A moment bootstrap for the Hubbard model on the cross-linked ladder at n = 1

Spin-½ electrons move on an infinite one-dimensional lattice with sites A and B in each cell. Each cell's bonds, with the far end's cell offset in brackets, are of three types:
  α (legs): A–A(1), B–B(1), with t = 1
  β (rungs): A–B, with t = 0.5
  γ (diagonals): A–B(1), B–A(1), with t = 0.5
Each site has five bonds.

  H = −Σ_bonds t T_ij + Σ_sites U d_i,

with T_ij = Σ_σ (c†_iσ c_jσ + h.c.), n_i = n_i↑ + n_i↓ and d_i = n_i↑ n_i↓. Here U = 16. There is n = 1 electron per site, and e is the ground-state energy per site. Which families of operators raise the lower bound on e most?

Bounds on e are rounded outwards (lower ones down, upper ones up). Gaps and percentages come from the rounded bounds.

For any operators O_a, the matrix ⟨O_a† O_b⟩ is positive semidefinite. The expectation values (moments) of a ground state averaged over the symmetries of H obey this. So the least energy of all symmetric moments that do, and that have the given density, is a lower bound, which a sum of squares certifies. Sites are named by position, so B1 is site B of cell 1. The equation of motion
  [c↑(A1), H] = −[c↑(A0) + c↑(A2)] − 0.5 [c↑(B0) + c↑(B1) + c↑(B2)] + 16 n↓(A1) c↑(A1)
suggests which O to try.

Positive density matrices on single bonds, kept throughout, give e ≥ −1.3151. At that optimum the amplitudes g = ⟨c†_i↑ c_j↑⟩ around a site have Σg² = 5 × 0.3293² ≈ 0.542, above Pauli's limit ⟨n↑⟩(1 − ⟨n↑⟩) = 0.500 × 0.500 ≈ 0.250. Operators are taken from windows: those of radius 0 and 1, counted in bonds, around the sites A0 B0 A1 B1 hold 4 and 8 sites. Taking as O every c_i and c†_i in the largest window gives −0.8707. That optimum has Σg² = 5 × 0.151² ≈ 0.114. The site is empty, spin up, spin down or doubly occupied with probabilities 0.012, 0.488, 0.488 and 0.012, for which Cauchy–Schwarz allows 0.488(√0.012 + √0.012)² ≈ 0.023, so no state has these moments. Adding b_iσ = (2n_i,−σ − 1)c_iσ gives −0.3114.

Upper bounds come from trial states. Uncorrelated sites, filled at random so as to minimize just the on-site terms, have energy 0. A Hartree–Fock state in a doubled cell (local spins up to 0.49, hardly any net spin) gives e ≤ −0.1540. Matrix-product states of bond dimension 16, 40 and 100 give e ≤ −0.1878, −0.1932 and −0.1942. A gap is the distance from a lower bound to −0.1942, relative to the energy 0.1942 gained over the uncorrelated sites.

Each round now tries every remaining family and keeps the best. One-site operators fill the window of radius 1, and the others that of radius 0, which has 6 bonds. Here a pair i, j is a bond; a triple i, j, k is any three connected sites; ñ_i = n_i − 1; S is the spin. Adjoints and all spin components are included. The 4-site ρ is the density matrix of the sites A0 B0 A1 B1. A ground state also has ⟨[H, O]⟩ = 0, which is tried for number-conserving O of low degree whose equation needs no new moments. Each entry is the rise of the rounded lower bound, in percent of the distance 0.1172 from −0.3114 to the upper bound, and 0 stands for anything under 0.05.
family | new moments at first | round 1 | round 2 | round 3 | round 4 | round 5 | round 6
{n_i, n_i², S_i, c†_i c_j} | 49 | 1.3 | 0.3 | 0.2 | 0 | 0 | 0
{c_i c_i, c_i c_j} | 24 | 0 | 0 | 0 | 0 | 0 | 0
ñ_i c_j | 35 | 2.1 | 0.1 | 0.9 | 0.2 | 0.2 | kept
S_i c_j | 40 | 37.7 | 19.4 | kept | kept | kept | kept
c†_i c_j c_j | 43 | 2.0 | 0.1 | 1.0 | 0.3 | kept | kept
S_i S_j | 6 | 0.2 | 0 | 0 | 0 | 0 | 0
ñ_i ñ_j | 4 | 0 | 0 | 0 | 0 | 0 | 0
{c†_i b_j, b†_i b_j} | 75 | 0.4 | 0.1 | 0.5 | 0 | 0 | 0
S_i b_j | 40 | 39.4 | kept | kept | kept | kept | kept
c†_i c_j c_k | 100 | 2.3 | 0 | 1.2 | 0.2 | 0.1 | 0.1
ñ_i ñ_j c_k | 74 | 0 | 0 | 0.1 | 0.1 | 0 | 0
4-site ρ | 270 | 7.8 | 4.1 | 2.6 | kept | kept | kept
⟨[H, O]⟩ = 0 | 0 | no equations | no equations | no equations | 0 | 0 | 0.7
Once S_i c_j is in, the gain from c†_i c_j c_k grows from 0% to 1.2%. Once S_i c_j is in, the gain from c†_i c_j c_j grows from 0.1% to 1.0%.

In the ladder each row adds to those above it. The last columns are some uncertified means at one optimum. Sums and limits use their unrounded values.
added | moments | largest matrix | seconds for this solve alone | lower bound | gap | d_i | T_ij on α | T_ij on γ | S_i·S_j on β | S_i·S_j on γ | Σg² | its Cauchy–Schwarz limit
bonds only | 26 | 4 | <0.1 | −1.3151 | 577% | 0.062 | 1.317 | 1.317 | −0.657 | −0.657 | 0.542 | 0.108
c_i | 30 | 8 | <0.1 | −0.8707 | 348% | 0.012 | 0.604 | 0.604 | −0.732 | −0.732 | 0.114 | 0.023
b_i | 38 | 16 | <0.1 | −0.3114 | 60% | 0.017 | 0.476 | 0.123 | −0.700 | −0.414 | 0.033 | 0.033
S_i b_j | 78 | 28 | <0.1 | −0.2652 | 37% | 0.016 | 0.439 | 0.121 | 0.049 | −0.076 | 0.026 | 0.030
S_i c_j | 120 | 40 | <0.1 | −0.2425 | 25% | 0.014 | 0.412 | 0.090 | 0.054 | −0.079 | 0.022 | 0.028
4-site ρ | 342 | 40 | 0.4 | −0.2395 | 23% | 0.014 | 0.411 | 0.085 | 0.059 | −0.072 | 0.022 | 0.027
c†_i c_j c_j | 361 | 52 | 0.4 | −0.2391 | 23% | 0.014 | 0.410 | 0.085 | 0.060 | −0.074 | 0.022 | 0.027
ñ_i c_j | 380 | 64 | 0.5 | −0.2389 | 23% | 0.014 | 0.409 | 0.085 | 0.060 | −0.075 | 0.022 | 0.027
⟨[H, O]⟩ = 0 | 380 | 64 | 0.5 | −0.2381 | 23% | 0.013 | 0.395 | 0.075 | 0.061 | −0.081 | 0.020 | 0.025
all the others at once | 525 | 100 | 2 | −0.2265 | 17% | 0.012 | 0.363 | 0.077 | 0.067 | −0.075 | 0.017 | 0.023
A spin with five neighbours has Σ_j S_i·S_j ≥ −1.75. In the row 'b_i', a site holds a spin with probability 0.966, which allows −1.691, yet the sum is −2.783. The later rows respect this to 0.01.

From the bound −0.2381 after round 6, leaving out b_i costs 0.2084; c_i costs 0.1892; S_i b_j costs 0.0217; S_i c_j costs 0.0217; 4-site ρ costs 0.0020; c†_i c_j c_j costs 0.0011; ñ_i c_j costs 0.0010; ⟨[H, O]⟩ = 0 costs 0.0008.

The gap 0.0323 of the best bound splits among the terms of H by the difference of their uncertified means:
term | coefficient per site | mean in the bound | in the best trial state | part of the gap
d_i | 16 | 0.0117 | 0.0115 | −0.003
T_ij on α bonds | −1 | 0.3634 | 0.3270 | 0.036
T_ij on β bonds | −0.25 | 0.0469 | 0.0255 | 0.005
T_ij on γ bonds | −0.5 | 0.0768 | 0.0896 | −0.006

Result: −0.2265 ≤ e ≤ −0.1942, a gap of 17%. The best mean-field energy found, −0.1540, is too high by 0.0402 to 0.0725.